Necessary and sufficient conditions for the well e^(−3r) (1 − 2e^(−r))² to bind

In the continuum in three dimensions, H = −∇² − g v(r) (ħ = 1, mass ½), with v(r) = e^(−3r) (1 − 2e^(−r))². For angular momenta ℓ = 0, 1, 2, 3, 6, 7 and 15, bound the coupling at which the first bound state appears.

Bounds and their coefficients are rounded outwards (lower bounds down, sufficient couplings up). The table of lower bounds and the errors come from the printed numbers.

With t = ln r and λ = ℓ + ½, a sector binds exactly when some w(t), which stands for √r times the radial function, has ∫(w′² + λ²w²) dt < g∫q w² dt, where q = r²v. Hölder's inequality and the sharp Sobolev inequality on the line then require g^p I(p) ≥ C(2λ)^(2p−1), with I(p) = ∫q^p dt and C = p^p Γ(p)²/((p − 1)^(p−1) Γ(2p)) (Glaser–Martin–Grosse–Thirring). p = 1 is Bargmann's condition.

I(1) = ∫ [r e^(−3r) − 4r e^(−4r) + 4r e^(−5r)] dr = 1/9 − 1/4 + 4/25 = 19/900 ≈ 0.0211111, so g ≥ 1800λ/19
I(2) = ∫ [r³e^(−6r) − 8r³e^(−7r) + 24r³e^(−8r) − 32r³e^(−9r) + 16r³e^(−10r)] dr = 1/216 − 48/2401 + 9/256 − 64/2187 + 6/625 ≈ 0.000130378, so g ≥ 202.25λ^(3/2)
I(3) = ∫ [r⁵e^(−9r) − 12r⁵e^(−10r) + 60r⁵e^(−11r) − 160r⁵e^(−12r) + 240r⁵e^(−13r) − 192r⁵e^(−14r) + 64r⁵e^(−15r)] dr = 40/177147 − 9/6250 + 7200/1771561 − 25/3888 + 28800/4826809 − 360/117649 + 512/759375 ≈ 9.36365×10⁻⁷, so g ≥ 197.37λ^(5/3)
I(4) = ∫ [r⁷e^(−12r) − 16r⁷e^(−13r) + 112r⁷e^(−14r) − 448r⁷e^(−15r) + 1120r⁷e^(−16r) − 1792r⁷e^(−17r) + 1792r⁷e^(−18r) − 1024r⁷e^(−19r) + 256r⁷e^(−20r)] dr ≈ 7.17594×10⁻⁹, so g ≥ 186.43λ^(7/4)
I(6) ≈ 4.66135×10⁻¹³, so g ≥ 169.43λ^(11/6)
p → ∞ is Hardy's bound. q peaks at r ≈ 0.237, where dq/dr = −r(3r − 2)e^(−3r) + 8r(2r − 1)e^(−4r) − 4r(5r − 2)e^(−5r) vanishes, and q ≤ 0.0092161 gives g ≥ 108.50λ².

The resulting lower bounds on g are:
ℓ | p = 1 | 2 | 3 | 4 | 6 | ∞
0 | 47.3 | 71.5 | 62.1 | 55.4 | 47.5 | 27.1
1 | 142 | 371 | 387 | 379 | 356 | 244
2 | 236 | 799 | 908 | 926 | 908 | 678
3 | 331 | 1324 | 1592 | 1669 | 1684 | 1329
6 | 615 | 3351 | 4468 | 4933 | 5240 | 4584
7 | 710 | 4154 | 5671 | 6336 | 6811 | 6103
15 | 1468 | 12342 | 19018 | 22573 | 25778 | 26067

Martin's s-wave condition is g² ∫v dr ∫r²v dr ≥ 1. Here ∫v dr = 1/3 − 1 + 4/5 = 2/15 ≈ 0.133333 and ∫r²v dr = 2/27 − 1/8 + 8/125 = 353/27000 ≈ 0.0130741, so g ≥ 23.9.

Any trial w gives a sufficient coupling, the left side's integral over the right's. Calogero's has a kink at r = R, and the Sobolev optimizers are smooth.
ℓ = 0: √min(r/R, R/r) with R = 0.23 gives 1/0.010259, or 97.5. sech(ln(r/0.28)/2) gives (4/3)/0.0161970, or 82.4.
ℓ = 1: min(r/R, R/r)^(3/2) with R = 0.22 gives 3/0.0050990, or 589. sech(3 ln(r/0.21)/2) gives 4/0.00914982, or 437.2.
ℓ = 2: min(r/R, R/r)^(5/2) with R = 0.23 gives 5/0.0033832, or 1478. sech²(5 ln(r/0.21)/4) gives 8/0.00800594, or 999.3.
ℓ = 3: min(r/R, R/r)^(7/2) with R = 0.23 gives 7/0.0025112, or 2788. sech³(7 ln(r/0.22)/6) gives (64/5)/0.00720743, or 1776.0.
ℓ = 6: min(r/R, R/r)^(13/2) with R = 0.23 gives 13/0.0013967, or 9308. sech⁵(13 ln(r/0.23)/10) gives (6656/231)/0.00533092, or 5405.1.
ℓ = 7: min(r/R, R/r)^(15/2) with R = 0.23 gives 15/0.00121465, or 12350. sech⁵(3 ln(r/0.23)/2) gives (2560/77)/0.00470656, or 7064.
ℓ = 15: min(r/R, R/r)^(31/2) with R = 0.24 gives 31/0.00059283, or 52292. sech⁸(31 ln(r/0.23)/16) gives (1015808/12155)/0.00296109, or 28224.

A validated node count gives the true thresholds, and relative errors are measured from the middle of its interval. The table has them for the better upper bound and for the best finite p above. Its last columns share out the latter's loss, unless that is negligible, between the two inequalities, in the true state (uncertified).
ℓ | between | upper bound's error | p | its error | Hölder's share | Sobolev's
0 | 80.72 and 80.73 | 2.1% | 2 | 11% | 88% | 12%
1 | 431.09 and 431.10 | 1.4% | 3 | 10% | 86% | 14%
2 | 996.53 and 996.54 | 0.28% | 4 | 7.1% | 90% | 10%
3 | 1772.99 and 1773.00 | 0.17% | 6 | 5.0% | 79% | 21%
6 | 5396.67 and 5396.68 | 0.16% | 6 | 2.9% | 97% | 3%
7 | 7038.0 and 7038.1 | 0.37% | 6 | 3.2% | 93% | 7%
15 | 27979.9 and 27980.0 | 0.87% | 6 | 7.9% | 69% | 31%